He⁺ in a hard sphere with a tetrahedral field, a transverse electric field and a magnetic field

In atomic units and without spin, H = ½(p + A)² − 2/r + 0.1(x²z − y²z) + 0.3x, with A = 0.2(−y, x, 0), in the continuum ball r < 3, with ψ = 0 at its wall. Enclose E, the lowest level.

Bounds are rounded outwards (lower ones and floors down, upper ones up). Gaps come from the printed numbers.

Split off U = 0.1(x²z − y²z) + 0.3x + 0.02(x² + y²), which is at least −1.0395 − 0.9 = −1.9395 in the ball. The rest, including 0.2L_z, separates, and local energies bound its first levels:
level | orbital (m) | at least | with U = −1.9395
1 | 1s | −1.998 | −3.938
2 | 2p (−1) | −0.423 | −2.363
3 | 2p (0) | −0.223 | −2.163
4 | 2p (1) | −0.023 | −1.963
5 | 2s | 0.050 | −1.890
6 | 3d (−2) | 0.321 | −1.619
7 | 3d (−1) | 0.521 | −1.419
8 | 3d (0) | 0.721 | −1.219
9 | 3d (1) | 0.921 | −1.019
10 | 4f (−3) | 1.086 | −0.854
11 | 3d (2) | 1.121 | −0.819
12 | 4f (−2) | 1.286 | −0.654

Try f = (3 − r)Y(0, 0), where Y(ℓ, m) are normalized spherical harmonics with Condon–Shortley signs.
  (x²z − y²z)Y(0, 0) = r³[(√210/105)Y(3, 2) + (√210/105)Y(3, −2)], and ⟨r³⟩ = 135/28.
  xY(0, 0) = r[−(√6/6)Y(1, 1) + (√6/6)Y(1, −1)], and ⟨r⟩ = 3/2.
  (x² + y²)Y(0, 0) = r²[(2/3)Y(0, 0) − (2√5/15)Y(2, 0)], and ⟨r²⟩ = 18/7.
With ⟨½p²⟩ = 5/9 and ⟨1/r⟩ = 5/6, E ≤ 5/9 − 5/3 + 6/175 ≤ −1.076, and the variance is 1.489. Temple's bound E ≥ ⟨H⟩ − variance/(ρ − ⟨H⟩) needs a floor ρ under level 2 but above ⟨H⟩, and −2.363 is too low.

To raise it, replace U by sU − 1.9395(1 − s), so that every level rises with s. A floor ρ for one level then stays valid at larger s. There, each negative root of (H − ρ)v = μ(H − ρ)²v in a basis gives a floor ρ + 1/μ for one of the levels below (Lehmann). With 506 polynomials, and each s chosen beforehand from their Ritz values:
s | floor used | new floors, from level 1 | seconds, given the matrices
0.05 | −0.654 for level 12 | −3.840, −2.263, −2.064, −1.864, −1.789, −1.519, −1.320, −1.120, −0.920, −0.753, −0.719 | 0.5
0.1 | −0.753 for level 10 | −3.742, −2.165, −1.967, −1.768, −1.687, −1.419, −1.221, −1.022, −0.821 | 0.08
0.15 | −0.821 for level 9 | −3.645, −2.068, −1.870, −1.674, −1.583, −1.320, −1.123, −0.924 | 0.09
0.2 | −0.924 for level 8 | −3.548, −1.971, −1.773, −1.581, −1.479, −1.220, −1.025 | 0.1
0.25 | −1.025 for level 7 | −3.451, −1.875, −1.676, −1.489, −1.374, −1.122 | 0.09
0.35 | −1.122 for level 6 | −3.256, −1.685, −1.484, −1.306, −1.162 | 0.08
0.4 | −1.162 for level 5 | −3.159, −1.591, −1.388, −1.216 | 0.09
0.45 | −1.216 for level 4 | −3.062, −1.497, −1.293 | 0.08
0.5 | −1.293 for level 3 | −2.966, −1.404 | 0.08
With ρ = −1.404 as the floor for level 2, the single function f still gives nothing. Four orthogonal functions, each normalized, do better:
function | row of H | row of H² | coefficient
(3 − r)Y(0, 0) | −1.08, 0.90, −0.20, 0.20 | 2.65, −1.84, 0.05, −0.13 | 10
(3 − r)(r − 3/2)Y(0, 0) | 0.90, 0.04, −0.13, 0.13 | −1.84, 4.92, −0.38, 0.33 | −4
r(3 − r)Y(1, 1) | −0.20, −0.13, 0.26, 0 | 0.05, −0.38, 0.97, −0.07 | 1
r(3 − r)Y(1, −1) | 0.20, 0.13, 0, −0.14 | −0.13, 0.33, −0.07, 0.92 | −1
That mixture has ⟨H⟩ ≈ −185.16/118 ≈ −1.57, ⟨H²⟩ ≈ 502.23/118 ≈ 4.26 and variance 1.80, so −13 ≤ E ≤ −1.

Lehmann's lower bound is Temple's for the best mixture. Here it and Ritz's upper bound use polynomials in r, x, y and z that vanish at the wall, and Δ ≈ 1.49 is the distance to level 2.
degree | functions | Lehmann from −1.404 | Ritz | gap/Δ | seconds, given the matrices
1 | 1 | no bound | −1.076 | – | 0.006
2 | 5 | −13 | −1 | 8.1 | 0.004
3 | 14 | −5.0 | −1.8 | 2.1 | 0.003
4 | 30 | −2.87 | −1.98 | 0.60 | 0.006
5 | 55 | −2.11 | −1.99 | 0.081 | 0.006
7 | 140 | −1.99980 | −1.99929 | 3.4e-4 | 0.02
9 | 285 | −1.99929685 | −1.99929596 | 6.0e-7 | 0.05
The first floor, −2.363, is below E itself.

The best function has ⟨x²z − y²z⟩ ≈ −0.00761 (f has 0), ⟨x⟩ ≈ −0.0773 (f has 0) and ⟨x² + y²⟩ ≈ 0.494 (f has 1.71), and its largest weights are 0.9935 on Y(0, 0), 0.0039 on Y(1, −1), 0.0025 on Y(1, 1), 6.0e-5 on Y(3, −2) and 3.9e-5 on Y(3, 2) (uncertified).

Scaling the applied fields:
factor | steps in s | level 2's floor before | after | lower | upper
0.1 | 1 | −0.437 | −0.244 | −1.99714 | −1.99713
0.3 | 2 | −0.865 | −0.293 | −1.99731 | −1.99730
0.7 | 10 | −1.721 | −0.661 | −1.99817 | −1.99816
1 | 9 | −2.363 | −1.404 | −1.99930 | −1.99929
At factor 1.3 no bound was found.